Completing the square for a hindered plane rotor

(a) A plane rotor has H = −d²/dθ² + V with V = −(1/2) cos θ + 9 cos 2θ + (1/2) cos 3θ, on 2π-periodic functions and in units of its rotational constant. E₀ is its lowest energy. Bound E₀ from below by factorizing H, and from above by a trial state.
(b) As in (a), with V = −2 cos θ + 9 cos 2θ + (1/2) cos 3θ.

Bounds are rounded outwards (lower ones down, upper ones up). Gaps, and the percentages by which bounds miss, come from the rounded numbers as printed.

(a) The ground state has no node, so work among states even in θ. With c = cos θ ∈ [−1, 1], V = 2c³ + 18c² − 2c − 9.

For real W(θ), integrating ‖ψ′ + Wψ‖² by parts gives H = A†A + U, with A = d/dθ + W and U = V + W′ − W². As A†A ≥ 0, E₀ ≥ inf U, and a number lies under U if the difference can be written with no negative term.

With W = ac sin θ, U = a²c⁴ + 2c³ + (−a² + 2a + 18)c² − 2c − a − 9, and inf U is largest near a = −3.49. For W = −(10c/3) sin θ,
  W′ = 10/3 − 20c²/3 and W² = 100c²/9 − 100c⁴/9
  U = 100c⁴/9 + 2c³ + 2c²/9 − 2c − 17/3
  U + 49/8 = 100c⁴/9 + 2c³ + 2c²/9 − 2c + 11/24 = (100/9)(c² + 9c/100 − 1/8)² + (291/100)(c − 175/582)² + 151/6984 ≥ 0
so E₀ ≥ −49/8 > −6.13.

With W = (bc + a) sin θ, U = b²c⁴ + (2ab + 2)c³ + (a² − b² + 2b + 18)c² + (−2ab + a − 2)c − a² − b − 9, and inf U is largest near a = 0.233 and b = −3.73. For W = (1/4 − 18c/5) sin θ,
  W′ = −36c²/5 + c/4 + 18/5 and W² = −324c⁴/25 + 9c³/5 + 5159c²/400 − 9c/5 + 1/16
  U = 324c⁴/25 + c³/5 − 839c²/400 + c/20 − 437/80
  U + 28/5 = (324/25)(c² + 5c/648 − 1/12)² + (5/81)(c + 27/50)² + 59/2000 ≥ 0
so E₀ ≥ −28/5 = −5.6.

Upper bound. The mean energy of any trial state is at least E₀. Take ψ = 1 + c, so that ψ′ = −sin θ. Averaging over the normalized measure, ⟨cⁿ⁺²⟩/⟨cⁿ⟩ = (n + 1)/(n + 2) and odd moments vanish, so ⟨c²⟩ = 1/2 and ⟨c⁴⟩ = 3/8. Then
  norm = ⟨c² + 2c + 1⟩ = 1/2 + 1 = 3/2
  kinetic = ⟨−c² + 1⟩ = −1/2 + 1 = 1/2
  potential = ⟨2c⁵ + 22c⁴ + 36c³ + 5c² − 20c − 9⟩ = 33/4 + 5/2 − 9 = 7/4
and E₀ ≤ (1/2 + 7/4)/(3/2) = 3/2 = 1.5.

A more flexible state does better. Take ψ = 1 − c², so that ψ′ = 2c sin θ. With ⟨c⁶⟩ = 5/16 as well,
  norm = ⟨c⁴ − 2c² + 1⟩ = 3/8 − 1 + 1 = 3/8
  kinetic = ⟨−4c⁴ + 4c²⟩ = −3/2 + 2 = 1/2
  potential = ⟨2c⁷ + 18c⁶ − 6c⁵ − 45c⁴ + 6c³ + 36c² − 2c − 9⟩ = 45/8 − 135/8 + 18 − 9 = −9/4
and E₀ ≤ (1/2 − 9/4)/(3/8) = −14/3 < −4.66.

So −5.60 ≤ E₀ ≤ −4.66, a gap of 24% of the zero-point energy (3.99). Numerically (uncertified) E₀ ≈ −5.063. On the same scale the lower bounds −6.13 and −5.60 miss it by 27% and 13%, and the upper bounds 1.50 and −4.66 by 164% and 10%. In the numerical state, and for the last W, ⟨A†A⟩ makes up 27% of E₀ + 28/5 and ⟨U + 28/5⟩ the other 73%.

(b) With c = cos θ ∈ [−1, 1], V = 2c³ + 18c² − 7c/2 − 9.

With W = ac sin θ, U = a²c⁴ + 2c³ + (−a² + 2a + 18)c² − 7c/2 − a − 9, and inf U is largest near a = −3.24. For W = −3c sin θ,
  W′ = 3 − 6c² and W² = 9c² − 9c⁴
  U = 9c⁴ + 2c³ + 3c² − 7c/2 − 6
  U + 20/3 = 9c⁴ + 2c³ + 3c² − 7c/2 + 2/3 = (c − 1/3)²[9(c + 4/9)² + 157/72] + (27/8)(c − 7/27)² ≥ 0
so E₀ ≥ −20/3 > −6.67.

With W = (bc + a) sin θ, U = b²c⁴ + (2ab + 2)c³ + (a² − b² + 2b + 18)c² + (−2ab + a − 7/2)c − a² − b − 9, and inf U is largest near a = 0.429 and b = −3.75. For W = (5/12 − 15c/4) sin θ,
  W′ = −15c²/2 + 5c/12 + 15/4 and W² = −225c⁴/16 + 25c³/8 + 125c²/9 − 25c/8 + 25/144
  U = 225c⁴/16 − 9c³/8 − 61c²/18 + c/24 − 781/144
  U + 91/16 = (c + 1/3)²[(225/16)(c − 28/75)² + 173/9200] + (289/4140)(c − 27/34)² ≥ 0
so E₀ ≥ −91/16 > −5.69.

Upper bound. Take ψ = 1 + c, so that ψ′ = −sin θ. Averaging over the normalized measure, ⟨cⁿ⁺²⟩/⟨cⁿ⟩ = (n + 1)/(n + 2) and odd moments vanish, so ⟨c²⟩ = 1/2 and ⟨c⁴⟩ = 3/8. Then
  norm = ⟨c² + 2c + 1⟩ = 1/2 + 1 = 3/2
  kinetic = ⟨−c² + 1⟩ = −1/2 + 1 = 1/2
  potential = ⟨2c⁵ + 22c⁴ + 69c³/2 + 2c² − 43c/2 − 9⟩ = 33/4 + 1 − 9 = 1/4
and E₀ ≤ (1/2 + 1/4)/(3/2) = 1/2 = 0.5.

A more flexible state does better. Take ψ = 1 − c², so that ψ′ = 2c sin θ. With ⟨c⁶⟩ = 5/16 as well,
  norm = ⟨c⁴ − 2c² + 1⟩ = 3/8 − 1 + 1 = 3/8
  kinetic = ⟨−4c⁴ + 4c²⟩ = −3/2 + 2 = 1/2
  potential = ⟨2c⁷ + 18c⁶ − 15c⁵/2 − 45c⁴ + 9c³ + 36c² − 7c/2 − 9⟩ = 45/8 − 135/8 + 18 − 9 = −9/4
and E₀ ≤ (1/2 − 9/4)/(3/8) = −14/3 < −4.66.

So −5.69 ≤ E₀ ≤ −4.66, a gap of 26% of the zero-point energy (4.00). Numerically (uncertified) E₀ ≈ −5.166. On the same scale the lower bounds −6.67 and −5.69 miss it by 38% and 13%, and the upper bounds 0.50 and −4.66 by 142% and 13%. In the numerical state, and for the last W, ⟨A†A⟩ makes up 24% of E₀ + 91/16 and ⟨U + 91/16⟩ the other 76%.